An electron in a layer with a magnetic field and a Neumann wall: Temple and Lehmann bounds

In effective atomic units, H = −½ d²/dz² + 0.005z² acts in the 1D continuum region 0 < z < 6, with ∂ψ/∂z = 0 at z = 0 and ψ = 0 at z = 6. A magnetic field B = 0.1 lies in the plane of the walls, and the momentum along them centres its parabola at z = 0. Enclose E, the lowest level.

Bounds, including intermediate ones, are rounded outwards (lower ones down, upper ones up). Gaps and percentages come from the printed numbers.

If E < ρ ≤ E₂, the second level, then (H − E)(H − ρ) ≥ 0. That gives Temple's E ≥ ⟨H⟩ − variance/(ρ − ⟨H⟩) whenever ⟨H⟩ < ρ. Since 0.005z² ≥ 0, and the second level without it is at least 0.3084, E₂ ≥ 0.3084. Rounding down, take ρ = 0.3.

Put z = 6x and write ψ = f(x). On 0 < x < 1,
  Hf = [−25f″ + 324x² f]/1800.
The measure is dx, and f needs f′(0) = 0 and f(1) = 0. The first three basis functions are
  f₁ = 1 − x²,  Hf₁ = 1/36 + (9/50)x² − (9/50)x⁴
  f₂ = x² − x³,  Hf₂ = −1/36 + (1/12)x + (9/50)x⁴ − (9/50)x⁵
  f₃ = x³ − x⁴,  Hf₃ = −(1/12)x + (1/6)x² + (9/50)x⁵ − (9/50)x⁶
i, j | ⟨fᵢ, fⱼ⟩ | ⟨fᵢ, Hfⱼ⟩ | ⟨Hfᵢ, Hfⱼ⟩
1, 1 | 8/15 | 1523/47250 | 83003/28350000
1, 2 | 1/20 | 241/47250 | 76793/56700000
2, 2 | 1/105 | 97/37800 | 379837/311850000
1, 3 | 11/420 | 1/315 | 100201/89100000
2, 3 | 1/168 | 17/9000 | 1432111/1247400000
3, 3 | 1/252 | 359/231000 | 681787/540540000

Alone, f₁ has ⟨H⟩ = 1523/25200 ≈ 0.060437 and variance 0.0018370. Subtracting 0.0018370/0.23956 ≈ 0.007668 gives E ≥ 0.05276.
The 2×2 secular equation 284375ε² − 128500ε + 6251 = 0 has roots 0.055451 and 0.39642 (rounded up), so E ≤ 0.055451. Lehmann's vector, which maximizes the Temple bound, is near
  f = 4f₁ − 3f₂ = 4 − 7x² + 3x³,
  Hf = 7/36 − (1/4)x + (18/25)x² − (63/50)x⁴ + (27/50)x⁵,
with ⟨H⟩ = 78701/1402200 ≈ 0.05612680 and variance 2.60174e-4. Subtracting 2.60174e-4/0.243873 ≈ 0.00106684 gives E ≥ 0.05505.
The 3×3 secular equation ε³ − 1.46969ε² + 0.462298ε − 0.0212687 ≈ 0 has roots 0.055394, 0.36641 and 1.0479 (rounded up), so E ≤ 0.055394. Lehmann's vector is near
  f = 2f₁ − 3f₂ + f₃ = 2 − 5x² + 4x³ − x⁴,
  Hf = 5/36 − (1/3)x + (79/150)x² − (9/10)x⁴ + (18/25)x⁵ − (9/50)x⁶,
with ⟨H⟩ = 48721/879450 ≈ 0.055399 and variance 5.845e-5. Subtracting 5.845e-5/0.2446 ≈ 0.000239 gives E ≥ 0.055160.

More polynomials close the gap, which is given relative to Δ = E₂ − E ≈ 0.309:
functions | Ritz upper | Temple with Ritz's vector | Lehmann lower | gap/Δ | seconds
1 | 0.0605 | 0.0527 | 0.0527 | 0.025 | 0.002
2 | 0.05546 | 0.05454 | 0.05506 | 0.0013 | 0.003
3 | 0.05540 | 0.05509 | 0.05519 | 6.8e-4 | 0.004
4 | 0.0553666 | 0.0553603 | 0.0553632 | 1.1e-5 | 0.006
6 | 0.055366321 | 0.055366194 | 0.055366257 | 2.1e-7 | 0.008
8 | 0.055366318788 | 0.055366318727 | 0.055366318758 | 9.7e-11 | 0.01

The lower bound that each floor gives, with three functions (the last is min Hψ/ψ for a polynomial with one node):
floor | ρ | Lehmann
potential's minimum | 0.3084 | 0.055200
local energy | 0.364 | 0.055307
At ρ = 0.3, raising the lower bound from 0.05519 to 0.055366318758 closes 84% of the 3-function gap.

Local-energy bounds on the same level with ∂ψ/∂z = −σψ at z = 6:
σ | lower | upper
0 | 0.04362 | 0.04363
0.2 | 0.04692 | 0.04693
2 | 0.05302 | 0.05303
∞ (ψ = 0) | 0.05536 | 0.05537